Magnetization steps of spins 1 on a ring of 10 with second-neighbour bonds

All 10 sites have spin s = 1. H = Σ J Sᵢ·Sⱼ over 20 bonds:
J = 2 on 1–2, 1–10, 2–3, 3–4, 4–5, 5–6, 6–7, 7–8, 8–9, 9–10
J = 1 on 1–3, 1–9, 2–4, 2–10, 3–5, 4–6, 5–7, 6–8, 7–9, 8–10
Bound the lowest energy E(S) of each total spin. With M the total Sᶻ, which M are provably the ground state's in H − hM?

Bounds on E(S) are rounded outwards (lower ones down, upper ones up), and the largest ε is rounded up. Gaps, steps and percentages come from the printed numbers.

The polarized state has E(10) = 10×2 + 10×1 = 30. A magnon Σ uᵢS⁻ᵢ lowers this by ε if εuᵢ = Σⱼ J sⱼ(uᵢ − uⱼ). Here Σⱼ J sⱼ is 6 on every site, which leads to ε(ε − 8)(ε² − 11ε + 19)²(ε² − 15ε + 55)² = 0. The largest ε is the top root of ε² − 11ε + 19, just under 8.8542 (2-fold). With each spin split into 2s spins 1/2, magnons are bosons whose hard cores and SᶻSᶻ repulsion (J > 0) only raise the energy, so E(10 − k) ≥ 30 − 8.8542k, and ε is the saturation field.

For S = 4, split H − 6M into solvable pieces and their symmetry images, whose minima add up to a lower bound. S(A) sums the spins on the sites A. M′ is a piece's own M:
  0.5 S(1,2,3)² − 2M′ is least at spin 1: 0.5×2 − 2×1 = −1 [10 images]
Bonds in several pieces get their full J: 2×1 = 2 on 1–2 (and bonds equivalent by symmetry). The pieces' fields total 3×2 = 6 on every site. Subtract the squares' s(s+1) terms, 30. The sum is −10×1 − 30 = −40, so at M = S, E(S) ≥ −40 + 6S.

A moment bound minimizes ⟨H⟩ requiring only ⟨O†O⟩ ≥ 0 for spin polynomials O of a given degree (at degree 3, scalars and vectors on connected sites), and that S² acts as S(S+1) in the moments used. From degree 2 it also uses two facts about a sector's lowest state: ⟨[H, Sᵢ·Sⱼ×Sₖ]⟩ = 0, and ⟨[O, [H, O]]⟩ ≥ 0 for O = Σ c Sᵢ·Sⱼ. At S = 4 the sizes are 5 (<0.1 s), 76 (0.1 s) and 496 (0.6 s) moments. Certified bounds on E(S), with the pieces retuned for each S:
S | multiplets | magnons ≥ | pieces ≥ | degree 1 ≥ | degree 2 ≥ | degree 3 ≥ | trial ≤
9 | 9 | 21.145 | 21.000 | 11.302 | 20.543 | 21.038 | 21.146
8 | 45 | 12.291 | 12.000 | 3.333 | 11.964 | 12.471 | 12.748
7 | 155 | 3.437 | 3.000 | −3.750 | 4.268 | 4.738 | 4.942
6 | 405 | −5.417 | −4.000 | −9.948 | −2.536 | −2.057 | −1.429
5 | 837 | −14.271 | −10.000 | −15.260 | −8.434 | −8.004 | −7.244
4 | 1398 | −23.126 | −16.000 | −19.687 | −13.405 | −13.047 | −12.663
3 | 1890 | −31.980 | −21.000 | −23.229 | −17.413 | −16.963 | −16.362
2 | 2025 | −40.834 | −24.000 | −25.885 | −20.367 | −19.872 | −19.123
1 | 1585 | −49.688 | −27.000 | −27.656 | −22.220 | −21.848 | −21.231
0 | 603 | −58.542 | −30.000 | −28.542 | −23.091 | −22.826 | −22.773

Relative to the spectrum's width, about 30 + 22.773 = 52.773, the worst gaps to the trial energies are 68% for magnons (at S = 0), 14% for pieces (at S = 0), 19% for degree 1 (at S = 9), 2.4% for degree 2 (at S = 2) and 1.4% for degree 3 (at S = 5).

M = S is lowest wherever its trial energy − hS is below the lower bound − hS′ of every other spin S′. That proves these steps below saturation:
  M = 0 between h = 0 and −21.848 + 22.773 = 0.925
  M = 4 between h = −12.663 + 16.963 = 4.3 and −8.004 + 12.663 = 4.659
  M = 7 between h = 4.942 + 2.057 = 6.999 and 12.471 − 4.942 = 7.529
  M = 8 between h = 12.748 − 4.738 = 8.01 and 21.145 − 12.748 = 8.397
  M = 9 between h = 21.146 − 12.471 = 8.675 and 30 − 21.146 = 8.854
The widest of these, at M = 0, spans 10% of the saturation field. The table leaves M = 1, 2, 3, 5 and 6 undecided.